⁴⁴Ti in the f7/2–p3/2–p1/2–f5/2 shell model with a Gaussian force, spin 2

⁴⁴Ti is modelled as two protons and two neutrons outside an inert ⁴⁰Ca core, in the finite basis of the orbits 0f7/2, 1p3/2, 1p1/2 and 0f5/2 at ε = 0, 2.1, 4 and 6.5 MeV. They interact only through the force v exp(−r₁₂²/(0.8 b)²), for oscillator orbitals of length b, with v = −48, −32, 0 and 0 MeV in triplet-even, singlet-even, triplet-odd and singlet-odd states. Bound E, the lowest of the 596 levels with spin I = 2.

Bounds are rounded outwards (lower ones down, upper ones up). Gaps come from the printed numbers, and each set of other percentages is rounded to sum to 100%, counting any unlisted rest.

Some diagonal elements of the interaction V, in MeV:
f7/2–f7/2, J = 0…7: −1.53, −1.30, −0.52, −0.82, −0.27, −0.81, −0.18, −1.86
f7/2–p3/2, J = 2…5: −0.79, −0.91, −0.30, −1.77 (T = 0) and −0.78, −0.09, −0.28, 0 (T = 1)
p3/2–p3/2, J = 0…3: −1.25, −1.17, −0.37, −1.66
Between J = 0 pairs in f7/2, p3/2, p1/2, f5/2, V ≈ [−1.53, −0.55, −0.39, −1.32; −0.55, −1.25, −0.89, −0.47; −0.39, −0.89, −0.63, −0.33; −1.32, −0.47, −0.33, −1.15].

Average over all determinants of protons (f7/2)², neutrons (f7/2)². Pair counts times means of the unrounded V, isospin 0 then 1, are 2.25·(−1.288) + 3.75·(−0.316) for f7/2–f7/2. With Σε = 0, this centroid, taken without regard to spin, is −4.08.

H is the sum over 6 pairs of V + (ε₁ + ε₂)/3, whose lowest eigenvalues, with their (J, T), are at least −3.280 (1, 0), −2.187 (0, 1), −2.076 (3, 0) and −1.858 (7, 0). So E ≥ 6·(−3.280) ≥ −19.68. By Yang's bound one pair state holds at most 4·38/(2·40) = 19/10 pairs, so filling the multiplets gives E ≥ (57/10)·(−3.280) + (3/10)·(−2.187) ≥ −19.36.

Minimizing ⟨H⟩ over two-body density matrices that obey necessary conditions gives a lower bound. Coupled to good angular momentum, the matrix has 195 entries, with ⟨I²⟩ = 6 (which fixes the spin only on average). D, Q and G require ⟨O†O⟩ ≥ 0 for O = aa, a†a† and a†a, and T1 and T2 require ⟨O†O + OO†⟩ ≥ 0 for a†a†a† and a†a†a, in blocks labelled by the rank and isospin of O. Where a row's optimum clearly violates a block not yet imposed, one is named.
conditions | blocks, largest size | E ≥ | gap | violated eigenvalue | time
D | 14, 8 | −17.26 | 172% | G(0, 1): −0.27 | 70 ms
DQ | 28, 8 | −17.26 | 172% | G(0, 1): −0.27 | 0.2 s
DG | 30, 13 | −10.72 | 37% | T2(3/2, 1/2): −0.028 | 0.3 s
DQG | 44, 13 | −10.72 | 37% | T2(3/2, 1/2): −0.028 | 0.3 s
+T1 | 63, 61 | −10.72 | 37% | T2(3/2, 1/2): −0.028 | 3 s
+T2 | 84, 183 | −10.18 | 26% | – | 40 s
From above, diagonalization (3,456 states, 0.2 s) gives −8.93. So −10.18 ≤ E ≤ −8.93 MeV, with the lower bound from the +T2 row, whose own certificate isn't printed. Gaps to that upper bound are shares of 4.85 MeV, the trial state's gain below the centroid.

In the trial state, the DQG certificate's squares make up its gap of 1.79 MeV (G 78%, D 22%). Of its 16 G blocks, these matter most. Listed, from unrounded values, are the lowest eigenvalue at the DQ optimum, the MeV lost if the block is dropped, its squares' value in the trial state, and the main transitions in its leading square.
block | eigenvalue | loss | value | transitions
(0, 1) | −0.27 | 0.69 | 0.004 | 34% f7/2→f7/2, 34% f5/2→f5/2, 21% p3/2→p3/2
(1, 1) | −0.01 | 0.14 | 0.12 | 59% f5/2→f7/2, 12% f7/2→f7/2, 9% p1/2→p3/2
(3, 0) | −0.12 | 0.078 | 0.35 | 30% f5/2→f5/2, 29% f5/2→f7/2, 21% f7/2→f7/2
(1, 0) | −0.15 | 0.070 | 0.05 | 52% f5/2→f7/2, 26% f5/2→f5/2, 12% p1/2→p3/2
(5, 0) | −0.10 | 0.062 | 0.43 | 71% f5/2→f7/2, 17% f7/2→f7/2, 7% f5/2→f5/2
(2, 0) | −0.13 | 0.028 | 0.23 | 35% p3/2→f7/2, 31% f5/2→p1/2, 12% p1/2→f5/2

The orbits' occupations (uncertified), and the number of pairs in the fullest J = 0 isotriplet:
optimum | f7/2 | p3/2 | p1/2 | f5/2 | pairs
DQ | 2.55 | 0.62 | 0.26 | 0.56 | <0.001
DQG | 3.28 | 0.43 | 0.11 | 0.18 | 1.76
+T1 | 3.28 | 0.43 | 0.11 | 0.18 | 1.76
+T2 | 3.35 | 0.38 | 0.09 | 0.18 | 1.46
diagonalization | 3.25 | 0.50 | 0.10 | 0.15 | 0.90

The lowest level of each of these spins, with the same H, has these two lower bounds and upper bound:
I | DQG | +T2 | E ≤
0 | −10.74 | −10.19 | −9.90
2 | −10.72 | −10.18 | −8.93
4 | −10.49 | −9.94 | −8.23
6 | −10.09 | −9.47 | −7.78
8 | −9.38 | −8.69 | −6.34
10 | −8.26 | −7.52 | −5.81
These figures can't order I = 2 or 4 against I = 0. Above the I = 0 level, I = 6 lies at 0.43 to 2.41, I = 8 lies at 1.21 to 3.85 and I = 10 lies at 2.38 to 4.38 MeV. A mixture of the I = 0 and 10 trial states has the same ⟨I²⟩ as I = 2 and an energy of at most −9.67, so no further positivity condition could lift that spin's bound above that energy.